Weighted cluster bounds for the mass-imbalanced Hubbard model on a chain with triangles, pentagons and five sites per cell at n = 3/2

Spin-½ electrons move on an infinite one-dimensional lattice with sites A, B, C, D and E in each cell. Each cell's bonds, with the far end's cell offset in brackets, are of four types:
  α: A–D, B–D, B–E(1), E–A(1)
  β: C–D, C–E
  γ: D–E
  δ: C–C(1)
Coordination numbers are 2 for A and B, and 4 for C, D and E.

  H = Σ_bonds [−t↑ T↑_ij − t↓ T↓_ij] + Σ_sites U d_i,

with T↑_ij = c†_i↑ c_j↑ + h.c., T↓_ij = c†_i↓ c_j↓ + h.c., n_i = n_i↑ + n_i↓ and d_i = n_i↑ n_i↓. Here t↑ = 1, t↓ = 0.2 and U = 1. There are n = 3/2 electrons per site, or 15/2 per cell, with any magnetization, and e is the ground-state energy per site. How well do clusters of 2 to 8 sites bound e from below?

Bounds are rounded outwards (lower ones down, upper ones up), and levels are rounded down unless marked “about”. Unless stated otherwise, gaps and percentages come from the printed numbers.

Single bonds. Sharing each site's terms equally among its bonds writes H − μ Σ n_i, with μ = 1.5, as a sum of two-site operators h.
  α, 4 per cell (1 = A, 2 = D): h = −T↑_12 − 0.2 T↓_12 + 0.5 d_1 + 0.25 d_2 − 0.75 n_1 − 0.375 n_2. With N = 0 to 4 electrons the lowest levels are 0, −0.5625 − 0.0625√265 ≥ −1.5800, −2.1845, −1.3125 − 0.0625√257 ≥ −2.3145 and −1.5.
  β, 2 per cell (1 = C, 2 = D): h = −T↑_12 − 0.2 T↓_12 + 0.25(d_1 + d_2) − 0.375(n_1 + n_2). The levels are 0, −1.375, −0.625 − 0.025√2329 ≥ −1.8315, −1.875 and −1.
  γ, 1 per cell (1 = D, 2 = E): the same h as β.
  δ, 1 per cell (1 = C, 2 = C): the same h as β.
A cell has ⟨Σ n_i⟩ = 7.5, so e ≥ [4 × (−2.3145) + 2 × (−1.875) − 1.875 − 1.875 + 1.5 × 7.5]/5 = −1.1016.

Upper bounds come from trial states. Uncorrelated sites, filled at random so as to minimize just the on-site terms, have energy 0.5. A Hartree–Fock state (local spins up to 0.25, a net spin of 0.23 per site) gives e ≤ −0.2709. Matrix-product states of bond dimension 16, 40 and 100 give e ≤ −0.0645, −0.0813 and −0.0885. A gap is the distance from a lower bound to −0.2709, relative to the energy 0.5 + 0.2709 = 0.7709 gained over the uncorrelated sites.

Anderson's clusters. Averaging a ground state over the lattice's symmetries keeps its energy and gives equivalent terms equal means. The equivalent sites are A ~ B and D ~ E. So if a cluster operator h has the same total coefficient, for each type of term, as one cell of H − μ Σ n_i, then 5e − 7.5μ = ⟨h⟩, which is at least the lowest level λ of h over all sectors of particle number and Sᶻ. Each bound has its own best μ, and a cluster's means refer to a mixture of the lowest states of h with the right density. Several clusters (I, II, …) may share h, and then their λ add. In equal sharing, each of them counts once for every symmetric copy that it has per cell. The table gives the lower bound on e when each total is shared equally, and when the shares are optimized. Sites are named by position, so B1 is site B of cell 1.
row | sites | shape | bonds | largest sector | equal weights | optimized | gap | seconds
(a) | C0 D0 E0; A0 C0 D0; C0 D0 C1 | triangle; path; path | 2β 1γ; 1α 1β; 1β 1δ | 9 | −0.8265 | −0.7560 | 63% | 0.5
(b) | C0 D0 E0; B0 D0 E1; C0 D0 C1 | triangle; path; path | 2β 1γ; 2α; 1β 1δ | 9 | −0.6710 | −0.5722 | 39% | 0.3
(c) | A0 C0 D0 E0; C0 D0 E0 C1 | triangle, one dangling site; triangle, one dangling site | 1α 2β 1γ; 2β 1γ 1δ | 36 | −0.7394 | −0.6037 | 43% | 0.4
(d) | B0 C0 D0 E0 C1 | triangle, two dangling sites | 1α 2β 1γ 1δ | 100 | −0.6430 | −0.5936 | 42% | 0.4
(e) | B0 C0 D0 E0 C1 E1 | triangle, 5-ring | 2α 3β 1γ 1δ | 400 | −0.5105 | −0.4822 | 27% | 1
(f) | A0 B0 C0 D0 E0 C1 | triangle, three dangling sites | 2α 2β 1γ 1δ | 400 | −0.4576 | −0.4064 | 18% | 1
(g) | B0 C0 D0 E0 C1 D1 E1 | two triangles, 5-ring | 2α 4β 2γ 1δ | 1225 | −0.4609 | −0.4521 | 24% | 4
(h) | B0 C0 C1 D1 E1 A2 C2 | triangle, four dangling sites | 2α 2β 1γ 2δ | 1225 | −0.4255 | −0.3614 | 12% | 4
(i) | B0 C0 D0 E0 A1 C1 D1 E1 | two triangles, two 5-rings | 4α 4β 2γ 1δ | 4900 | −0.4502 | −0.4502 | 23% | 7
With equal weights (c), (g) and (i) each lose to some smaller cluster. Optimized, (f) with 6 sites beats every equal-weight row. At equal size, optimized (f) beats (e) and (h) beats (g) despite having fewer bonds.

Number the sites as listed, from 1. Row (b) has bonds β 12 13, γ 23 in I, α 12 13 in II and β 12, δ 13 in III. Its optimized weights, at μ = 1.64, round to
  h on I = −0.29(T↓_12 + T↓_13)/2 − 0.2 T↓_23 − 1.48(T↑_12 + T↑_13)/2 − T↑_23 − 0.76 d_1 − 0.88(d_2 + d_3)/2 + 0.1 n_1 − 0.4(n_2 + n_3)/2.
  h on II = −0.8(T↓_12 + T↓_13)/2 − 4(T↑_12 + T↑_13)/2 + 2 d_1 + 1.6(d_2 + d_3)/2 − 3.28 n_1 − 1.6(n_2 + n_3)/2.
  h on III = −0.11 T↓_12 − 0.2 T↓_13 − 0.52 T↑_12 − T↑_13 + 0.87 d_1 + 0.89 d_3 + 1.28 d_2 − 0.83 n_1 − 0.91 n_3 − 1.28 n_2.
With 0, 1, 2, … electrons the lowest levels are about 0.00, −1.78, −2.44, −2.607, −2.606, −2.600, −2.24 on I; 0.00, −5.13, −7.36, −8.12, −8.420, −8.420, −6.16 on II; 0.00, −2.05, −3.25, −3.96, −4.135, −4.140, −3.00 on III. The proved minima give e ≥ [−2.6068 − 8.4200 − 4.1397 + 1.64 × 7.5]/5 = −0.5733. A separate certificate, not shown, has less rounded coefficients, and its own minima over all particle numbers give −0.5722.

Row (e) has bonds α 13 16, β 23 24 56, γ 34, δ 25. Its optimized weights, at μ = 1.11, round to
  h = −0.4 T↓_13 − 0.4 T↓_16 − 0.18 T↓_23 − 0.16 T↓_24 − 0.06 T↓_56 − 0.2 T↓_34 − 0.2 T↓_25 − 2.52 T↑_13 − 1.48 T↑_16 − 1.22 T↑_23 − 0.35 T↑_24 − 0.43 T↑_56 − T↑_34 − T↑_25 + 2 d_1 + 0.32 d_2 + 0.68 d_5 + 1.37 d_3 + 0.15 d_4 + 0.48 d_6 − 2.22 n_1 − 0.5 n_2 − 0.61 n_5 − 1.22 n_3 − 0.46 n_4 − 0.54 n_6.
The levels are about 0.00, −4.86, −6.68, −8.16, −9.33, −10.07, −10.47, −10.730, −10.736, −10.736, −10.52, −9.27, −6.10. The proved minimum gives e ≥ [−10.7359 + 1.11 × 7.5]/5 ≥ −0.4822.

Row (f) has bonds α 14 24, β 34 35, γ 45, δ 36. Its optimized weights, at μ = 1.23, round to
  h = −0.8(T↓_14 + T↓_24)/2 − 0.25 T↓_34 − 0.15 T↓_35 − 0.2 T↓_45 − 0.2 T↓_36 − 4(T↑_14 + T↑_24)/2 − 1.45 T↑_34 − 0.55 T↑_35 − T↑_45 − T↑_36 + 2(d_1 + d_2)/2 + 0.51 d_3 + 0.49 d_6 + 1.68 d_4 + 0.32 d_5 − 2.46(n_1 + n_2)/2 − 0.79 n_3 − 0.44 n_6 − 2.08 n_4 − 0.38 n_5.
The levels are about 0.00, −5.03, −6.82, −8.45, −9.55, −10.22, −10.71, −11.07, −11.250, −11.259, −11.255, −10.29, −7.30. The proved minimum gives e ≥ [−11.2588 + 1.23 × 7.5]/5 ≥ −0.4068. A separate certificate with less rounded coefficients gives −0.4064.

Row (h) has bonds α 15 56, β 34 35, γ 45, δ 23 37. In its certificate, at μ = 1.24, h is the sum over rows of the coefficient times the average of the operators.
operators | equal share | mean at equal shares (uncertified) | optimized coefficient, rounded
T↑_ij on β bonds, total −2:
  T↑_34 | 1/2 | 0.72 | −0.44
  T↑_35 | 1/2 | 0.24 | −1.56
T↓_ij on β bonds, total −0.4:
  T↓_34 | 1/2 | 0.02 | −0.14
  T↓_35 | 1/2 | 0.40 | −0.26
d_i on C, total 1:
  d_2, d_7 | 2/3 | 0.81 | 0.52
  d_3 | 1/3 | 0.36 | 0.48
d_i on D and E, total 2:
  d_4 | 1/2 | 0.62 | 0.47
  d_5 | 1/2 | 0.31 | 1.53
n_i on C, total −1.24:
  n_2, n_7 | 2/3 | 1.81 | −0.49
  n_3 | 1/3 | 1.25 | −0.75
n_i on D and E, total −2.48:
  n_4 | 1/2 | 1.62 | −0.49
  n_5 | 1/2 | 1.16 | −1.99
The terms that leave no choice add −4(T↑_15 + T↑_56)/2 − 0.8(T↓_15 + T↓_56)/2 − T↑_45 − 0.2 T↓_45 − (T↑_23 + T↑_37)/2 − 0.2(T↓_23 + T↓_37)/2 + 2(d_1 + d_6)/2 − 2.48(n_1 + n_6)/2.
The levels are about 0.00, −5.01, −6.80, −8.12, −9.22, −9.84, −10.31, −10.68, −10.92, −11.066, −11.107, −11.106, −11.073, −10.40, −7.40. The proved minimum gives e ≥ [−11.1071 + 1.24 × 7.5]/5 ≥ −0.3615. A separate certificate with less rounded coefficients gives −0.3614. Equal weights let ⟨n_2⟩ exceed ⟨n_3⟩ by 0.56, and the optimum brings both to about 1.40.

Reweighting (h) gains 0.0641, or 41% of its gap at equal weights. By the unrounded bounds of separate runs, reweighting only n_i gives 47% of that gain, only T↑_ij gives 46%, only d_i gives 40% and only T↓_ij gives 6%. Reweighting all but n_i gives 91%, all but T↑_ij gives 52%, all but d_i gives 97% and all but T↓_ij gives 97%.

The gap 0.0905 of (h) splits among the terms of H by the difference of their uncertified means:
term | coefficient per site | mean in the bound | in the best trial state | part of the gap
T↑_ij on α bonds | −0.8 | 0.613 | 0.553 | 0.048
T↓_ij on α bonds | −0.16 | 0.258 | 0.027 | 0.037
T↑_ij on β bonds | −0.4 | 0.382 | 0.380 | 0.001
T↓_ij on β bonds | −0.08 | 0.116 | 0.030 | 0.007
T↑_ij on γ bonds | −0.2 | 0.302 | 0.388 | −0.017
T↓_ij on γ bonds | −0.04 | 0.354 | 0.023 | 0.013
T↑_ij on δ bonds | −0.2 | 0.568 | 0.494 | 0.015
T↓_ij on δ bonds | −0.04 | 0.462 | 0.113 | 0.014
d_i on A and B | 0.4 | 0.683 | 0.564 | −0.048
d_i on C | 0.2 | 0.453 | 0.497 | 0.009
d_i on D and E | 0.4 | 0.438 | 0.467 | 0.012

Result: −0.3614 ≤ e ≤ −0.2709, a gap of 12%. The lower bound comes from the separate certificate for row (h).